Anticommuting sets for a compass model on an infinite decorated chain of three sites per cell

Each site has a spin ½ with Pauli matrices X, Y, Z, and a string is a product of these. H is the sum of h over all shifts of the site numbers by multiples of 3. Enclose the ground-state energy per cell, e₀, for
  (a) h = X₁X₂ + Z₁Z₃ + X₁X₄ + Y₁Y₅ + Z₂Z₅ + X₃X₆
  (b) h = −2Y₁Y₂ − Z₁Z₃ + 3X₁X₄ − 2Z₁Z₅ + 3X₂X₅ − X₃X₆
  (c) h = 2X₁X₂ + 3Y₁Y₃ − X₁X₄ + 2Z₁Z₅ − X₂X₅ + 2X₃X₆

Bounds are rounded outwards (lower ones down, upper ones up). Percentages come from the rounded numbers as printed.

(a) Giving each term its own lowest eigenvalue, e₀ ≥ −6. After averaging the state over shifts, a string and its shifts have the same mean. These terms anticommute:
  X₁X₂ with Z₁Z₃, Y₁Y₅, Z₂Z₅
  Z₁Z₃ with X₁X₄, Y₁Y₅, X₃X₆
  X₁X₄ with Y₁Y₅, Z₄Z₆, Y₄Y₈
  Y₁Y₅ with Z₂Z₅, X₄X₅, Z₅Z₈
  Z₂Z₅ with X₄X₅
  X₃X₆ with Z₄Z₆
A sum Σ aP of mutually anticommuting strings squares to Σ a², so it is at least −√(Σ a²). Splitting the terms into such groups,
  X₁X₂ + Z₂Z₅ ≥ −√(1 + 1) = −√2
  Z₁Z₃ + X₁X₄ + Y₁Y₅ ≥ −√(1 + 1 + 1) = −√3
  X₃X₆ ≥ −1
and e₀ ≥ −1 − √2 − √3 ≥ −4.1463.

Putting a = ⟨P⟩ gives Σ⟨P⟩² ≤ 1 on any such set. These inequalities can be added with weights, even where the sets overlap. The weighted sets
  4 × {X₁X₂, Y₁Y₅, Z₂Z₅}
  3 × {Z₁Z₃, X₁X₄, Y₁Y₅}
  3 × {Z₁Z₃, X₃X₆}
add up to 4⟨X₁X₂⟩² + 6⟨Z₁Z₃⟩² + 3⟨X₁X₄⟩² + 7⟨Y₁Y₅⟩² + 4⟨Z₂Z₅⟩² + 3⟨X₃X₆⟩² ≤ 10. By Cauchy–Schwarz, with each squared coupling divided by its coefficient in that sum,
  ⟨h⟩² ≤ 10·(1/4 + 1/6 + 1/3 + 1/7 + 1/4 + 1/3) = 310/21,
so e₀ ≥ −3.8422.

For an upper bound, take these blocks side by side (unnormalized, with Z = 1 on ↑), repeated every six sites:
  2|↑↑⟩ + 5|↑↓⟩ + |↓↑⟩ + 5|↓↓⟩ on sites 1 and 5, with ⟨X₁⟩ = 54/55, ⟨Z₁⟩ = 3/55, ⟨X₅⟩ = 6/11, ⟨Z₅⟩ = −9/11, ⟨Y₁Y₅⟩ = −2/11
  |↑↑⟩ − |↑↓⟩ + |↓↑⟩ − |↓↓⟩ on sites 3 and 6, with ⟨X₃⟩ = 1, ⟨Z₃⟩ = ⟨Z₆⟩ = 0, ⟨X₆⟩ = ⟨X₃X₆⟩ = −1
  5|↑↑⟩ − |↑↓⟩ − 5|↓↑⟩ + 2|↓↓⟩ on sites 4 and 8, with ⟨X₄⟩ = −54/55, ⟨Z₄⟩ = −3/55, ⟨X₈⟩ = −6/11, ⟨Z₈⟩ = 9/11, ⟨Y₄Y₈⟩ = −2/11
A term's mean is the product of its parts' means in the blocks. The terms of h and of its shift by 3 give e₀ ≤ [(54/55)·(−6/11) + (54/55)·(−54/55) − 2/11 + (9/11)·(−9/11) − 1 + (−54/55)·(6/11) + (−54/55)·(54/55) − 2/11 + (−9/11)·(9/11) − 1]/2 ≤ −3.3507.

Hence −3.8422 ≤ e₀ ≤ −3.3507, a gap of 15% of the trial energy's depth below the spectrum's mean (at 0). A ring of 12 sites gives −3.538 (uncertified).

(b) Term by term, e₀ ≥ −12. These terms anticommute:
  Y₁Y₂ with Z₁Z₃, X₁X₄, Z₁Z₅, X₂X₅
  Z₁Z₃ with X₁X₄, X₃X₆
  X₁X₄ with Z₁Z₅, Y₄Y₅, Z₄Z₆, Z₄Z₈
  Z₁Z₅ with X₂X₅, Y₄Y₅, X₅X₈
  X₂X₅ with Y₄Y₅
  X₃X₆ with Z₄Z₆
Grouping the terms,
  −2Y₁Y₂ + 3X₂X₅ − 2Z₁Z₅ ≥ −√(4 + 9 + 4) = −√17
  −Z₁Z₃ + 3X₁X₄ ≥ −√(1 + 9) = −√10
  −X₃X₆ ≥ −1
and e₀ ≥ −1 − √10 − √17 ≥ −8.2854.

The weighted sets
  1 × {Y₁Y₂, Z₁Z₃, X₁X₄}
  2 × {Y₁Y₂, X₁X₄, Z₁Z₅}
  3 × {Y₁Y₂, Z₁Z₅, X₂X₅}
  1 × {Z₁Z₃, X₃X₆}
add up to 6⟨Y₁Y₂⟩² + 2⟨Z₁Z₃⟩² + 3⟨X₁X₄⟩² + 5⟨Z₁Z₅⟩² + 3⟨X₂X₅⟩² + ⟨X₃X₆⟩² ≤ 7. By Cauchy–Schwarz,
  ⟨h⟩² ≤ 7·(4/6 + 1/2 + 9/3 + 4/5 + 9/3 + 1) = 1883/30,
so e₀ ≥ −7.9226.

For an upper bound, take the uniform mixture with X₁X₄ = X₂X₅ = −1, X₃X₆ = 1, repeated every three sites. Only products of the fixed strings have nonzero means, so ⟨Y₁Y₂⟩ = ⟨Z₁Z₃⟩ = ⟨Z₁Z₅⟩ = 0. This gives ⟨h⟩ = 3·(−1) + 3·(−1) − 1 = −7.

Hence −7.9226 ≤ e₀ ≤ −7, a gap of 13% of the trial energy's depth below the spectrum's mean (at 0). A ring of 12 sites gives −7.411.

(c) Term by term, e₀ ≥ −11. These terms anticommute:
  X₁X₂ with Y₁Y₃, Z₁Z₅
  Y₁Y₃ with X₁X₄, Z₁Z₅, X₃X₆
  X₁X₄ with Z₁Z₅, Y₄Y₆, Z₄Z₈
  Z₁Z₅ with X₂X₅, X₄X₅, X₅X₈
  X₃X₆ with Y₄Y₆
Grouping the terms,
  2X₁X₂ + 3Y₁Y₃ + 2Z₁Z₅ ≥ −√(4 + 9 + 4) = −√17
  −X₁X₄ − X₂X₅ + 2X₃X₆ ≥ −4 (term by term)
and e₀ ≥ −4 − √17 ≥ −8.1232.

The weighted sets
  2 × {X₁X₂, Y₁Y₃, Z₁Z₅}
  1 × {Y₁Y₃, X₁X₄, Z₁Z₅}
  1 × {Z₁Z₅, X₂X₅}
  2 × {Y₁Y₃, X₃X₆}
add up to 2⟨X₁X₂⟩² + 5⟨Y₁Y₃⟩² + ⟨X₁X₄⟩² + 4⟨Z₁Z₅⟩² + ⟨X₂X₅⟩² + 2⟨X₃X₆⟩² ≤ 6. By Cauchy–Schwarz,
  ⟨h⟩² ≤ 6·(4/2 + 9/5 + 1 + 4/4 + 1 + 4/2) = 264/5,
so e₀ ≥ −7.2664.

For an upper bound, take these blocks side by side, repeated every six sites:
  3|↑↑↑⟩ − 4|↑↑↓⟩ + 2|↑↓↑⟩ − 3|↑↓↓⟩ + 3|↓↑↑⟩ − 2|↓↑↓⟩ + 4|↓↓↑⟩ − 3|↓↓↓⟩ on sites 1, 3 and 5, with ⟨X₁⟩ = 17/19, ⟨X₃⟩ = 18/19, ⟨X₅⟩ = −18/19, ⟨Y₁Y₃⟩ = ⟨Z₁Z₅⟩ = −6/19
  2|↑↑↑⟩ − 3|↑↑↓⟩ − 3|↑↓↑⟩ + 4|↑↓↓⟩ + 4|↓↑↑⟩ − 3|↓↑↓⟩ − 3|↓↓↑⟩ + 2|↓↓↓⟩ on sites 4, 6 and 8, with ⟨X₄⟩ = 17/19, ⟨X₆⟩ = ⟨X₈⟩ = −18/19, ⟨Y₄Y₆⟩ = ⟨Z₄Z₈⟩ = −6/19
The terms of h and of its shift by 3 give e₀ ≤ [2·(17/19)·(−18/19) + 3·(−6/19) − (17/19)·(17/19) + 2·(−6/19) − (−18/19)·(−18/19) + 2·(18/19)·(−18/19) + 2·(17/19)·(−18/19) + 3·(−6/19) − (17/19)·(17/19) + 2·(−6/19) − (−18/19)·(−18/19) + 2·(−18/19)·(18/19)]/2 = −2443/361 ≤ −6.7673.

Hence −7.2664 ≤ e₀ ≤ −6.7673, a gap of 7.4% of the trial energy's depth below the spectrum's mean (at 0). A ring of 12 sites gives −6.827.